Band minimum with anisotropic spin–orbit coupling, in a square lattice with plane group p4

A spin-½ particle in the infinite plane has H = p² + 0.3 p₁σy − 0.15 p₂σx + V, where p₁ and p₂ are the components of −i∇ along ∇x and across it (on the side of ∇y), and

V = −2 C₁ + 0.6 C₂ + 0.8 C₃
C₁ = cos x cos y
C₂ = cos 2x + cos 2y
C₃ = cos(2x − y) + cos(x + 2y)

Lengths are in units of a/2π and energies of (2πħ/a)²/2m, for a square of side a. Reciprocal vectors G = (h, j) have integer entries, and |G|² = h² + j². Bound its least energy E₁ over all Bloch vectors. Γ is the point k = 0.

Bounds are rounded outwards (lower ones down, upper ones up), and squared distances are rounded up. Percentages come from the printed numbers.

Term by term V ≥ −(2×1 + 0.6×2 + 0.8×2) = −4.8, and subdividing the cell proves V ≥ v = −2.41. First bound E₀, the least energy of p² + V, whose eigenfunction is positive and so fully symmetric.

function | t = p² | mean square
f₁ = 1 | 0 | 1
f₂ = cos x + cos y | 1 | 1
f₃ = cos x cos y | 2 | 1/4
f₄ = cos 2x + cos 2y | 4 | 1
f₅ = cos(2x + y) + cos(x − 2y) | 5 | 1
f₆ = cos(2x − y) + cos(x + 2y) | 5 | 1
f₇ = cos 2x cos 2y | 8 | 1/4
f₈ = cos 3x + cos 3y | 9 | 1
f₉ = cos(3x + y) + cos(x − 3y) | 10 | 1
f₁₀ = cos(3x − y) + cos(x + 3y) | 10 | 1
f₁₁ = cos(3x − 2y) + cos(2x + 3y) | 13 | 1

C₁f₁ = f₃
C₂f₁ = f₄
C₃f₁ = f₆
Vf₁ = −2 f₃ + 0.6 f₄ + 0.8 f₆
C₁f₃ = (1/4) f₁ + (1/4) f₄ + (1/4) f₇
C₂f₃ = f₃ + (1/4) f₉ + (1/4) f₁₀
C₃f₃ = (1/4) f₂ + (1/4) f₅ + (1/4) f₈ + (1/4) f₁₁
Vf₃ = −0.5 f₁ + 0.2 f₂ + 0.6 f₃ − 0.5 f₄ + 0.2 f₅ − 0.5 f₇ + 0.2 f₈ + 0.15 f₉ + 0.15 f₁₀ + 0.2 f₁₁

Orthogonal to f₁ and f₃, p² + V ≥ t + v ≥ 1 − 2.41 = −1.41. So E = −1.463 is a lower bound if the Schur complement of p² + V − E on f₁ and f₃ is nonnegative. Each other function lowers that by at most the product of its couplings over t + v − E, which leaves [[a, b], [b, c]], with
a = 1.463 − 0.36/3.053 − 0.64/4.053 ≥ 1.1871
c = 1.01575 − 0.04/0.053 − 0.25/3.053 − 0.04/4.053 − 0.0625/7.053 − 0.04/8.053 − 0.045/9.053 − 0.04/12.053 ≥ 0.1471
|b| = |−0.5 + 0.3/3.053| ≤ 0.4018
As a > 0 and ac ≥ b², E₀ ≥ −1.463. From above, f₁ + u f₃ has energy (−u + 0.65 u²)/(1 + 0.25 u²), and u = 0.68 gives E₀ ≤ −0.340. More functions give −0.50214 ≤ E₀ ≤ −0.50213.

Without V the least energy is min [p² − 0.3 |p|] = −0.0225, so E₁ ≥ −2.4325. Multiplying the minimizing spinor plane wave by that eigenfunction gives E₁ ≤ E₀ − 0.0225 ≤ −0.5246. Completing squares, H = (p₁ + 0.15σy)² + (p₂ − 0.075σx)² − 0.028125 + V. A gauge field, even a matrix one, can't bring the kinetic energy below that of the spinor's modulus, so this diamagnetic inequality gives E₁ ≥ E₀ − 0.028125 ≥ −0.5303. Or give a share s of p² to the spin terms and the rest to V, and add the two parts' least energies. These rows include the best of s = 0.1, 0.2, …, 0.9:

s | spin part ≥ | lattice part ≥ | E₁ ≥
0.2 | −0.1125 | −0.5923 | −0.7048
0.4 | −0.0563 | −0.7289 | −0.7852

V's symmetries that keep the two axes, with the spin turned to match, and time reversal leave 1/2 of the zone, a quadrilateral with corners X = (0, 1/2), X′ = (0, −1/2), M = (1/2, 1/2) and M′ = (1/2, −1/2). Keep 218 spinor waves, and use H ≥ p² − 0.3 |p| − 2.41 on the rest, with |p| ≥ |G| − max |k|, in a Schur complement at energy 0.5, to get a lower matrix. Cut the domain into cells, and let μ be the lower matrix's least eigenvalue at k, which is at most the lowest band there. For any point c, μ − |k − c|² is concave in k, so its least value at the corners bounds the whole cell. With rounded entries, eight triangles give E₁ ≥ −0.5571:

corners | μ there | c | squared distance to c | least difference
(0, 0), X′, (1/4, 0) | −0.5106, −0.4167, −0.5194 | (0.14, −0.16) | 0.0452, 0.1352, 0.0377 | −0.5571
X, (0, 0), (1/4, 0) | −0.4167, −0.5106, −0.5194 | (0.14, 0.16) | 0.1352, 0.0452, 0.0377 | −0.5571
X, M, (1/8, 1/4) | −0.4167, −0.3821, −0.4938 | (0.21, 0.31) | 0.0802, 0.1202, 0.0109 | −0.5047
(1/8, −1/4), X′, M′ | −0.4939, −0.4167, −0.3821 | (0.21, −0.31) | 0.0109, 0.0802, 0.1202 | −0.5048
(1/8, 1/4), M, (1/4, 0) | −0.4938, −0.3821, −0.5194 | (0.32, 0.14) | 0.0502, 0.1620, 0.0245 | −0.5441
(1/4, 0), (1/8, −1/4), M′ | −0.5194, −0.4939, −0.3821 | (0.32, −0.14) | 0.0245, 0.0502, 0.1620 | −0.5441
(1/4, 0), (1/2, 0), M′ | −0.5194, −0.4490, −0.3821 | (0.32, −0.14) | 0.0245, 0.0520, 0.1620 | −0.5441
(1/4, 0), M, (1/2, 0) | −0.5194, −0.3821, −0.4490 | (0.32, 0.14) | 0.0245, 0.1620, 0.0520 | −0.5441

Ritz's value at about (0.150, 0), found by the bisection below, gives E₁ ≤ −0.526282. The slack is the distance to the best upper bound, as a share of E₀ − E₁ ≈ 0.0242. Now bisect the worst cell repeatedly, each half keeping its parent's bound if that is better. Here the corner values and distances aren't rounded.

method | E₁ ≥ | slack | time
diamagnetic | −0.5303 | 17% | –
sharing, s = 0.2 | −0.7048 | 738% | –
two triangles | −0.7131 | 772% | 70 ms
eight triangles | −0.5553 | 120% | 0.4 s
30 triangles | −0.52692 | 2.6% | 1.7 s
120 triangles | −0.526283 | 0.0041% | 6.9 s

So −0.526283 ≤ E₁ ≤ −0.526282. At Γ the band is at least −0.5106, so the minimum isn't there. The spin terms gain between 1.07 and 1.08 times what they do without V. At other couplings:

spin–orbit terms times | E₀ − E₁ | without V | a near-best k
0.5 | [0.0060, 0.0061] | 0.0056 | (0.08, 0)
1 | [0.0241, 0.0242] | 0.0225 | (0.15, 0)
1.5 | [0.0544, 0.0545] | 0.0506 | (0.23, 0)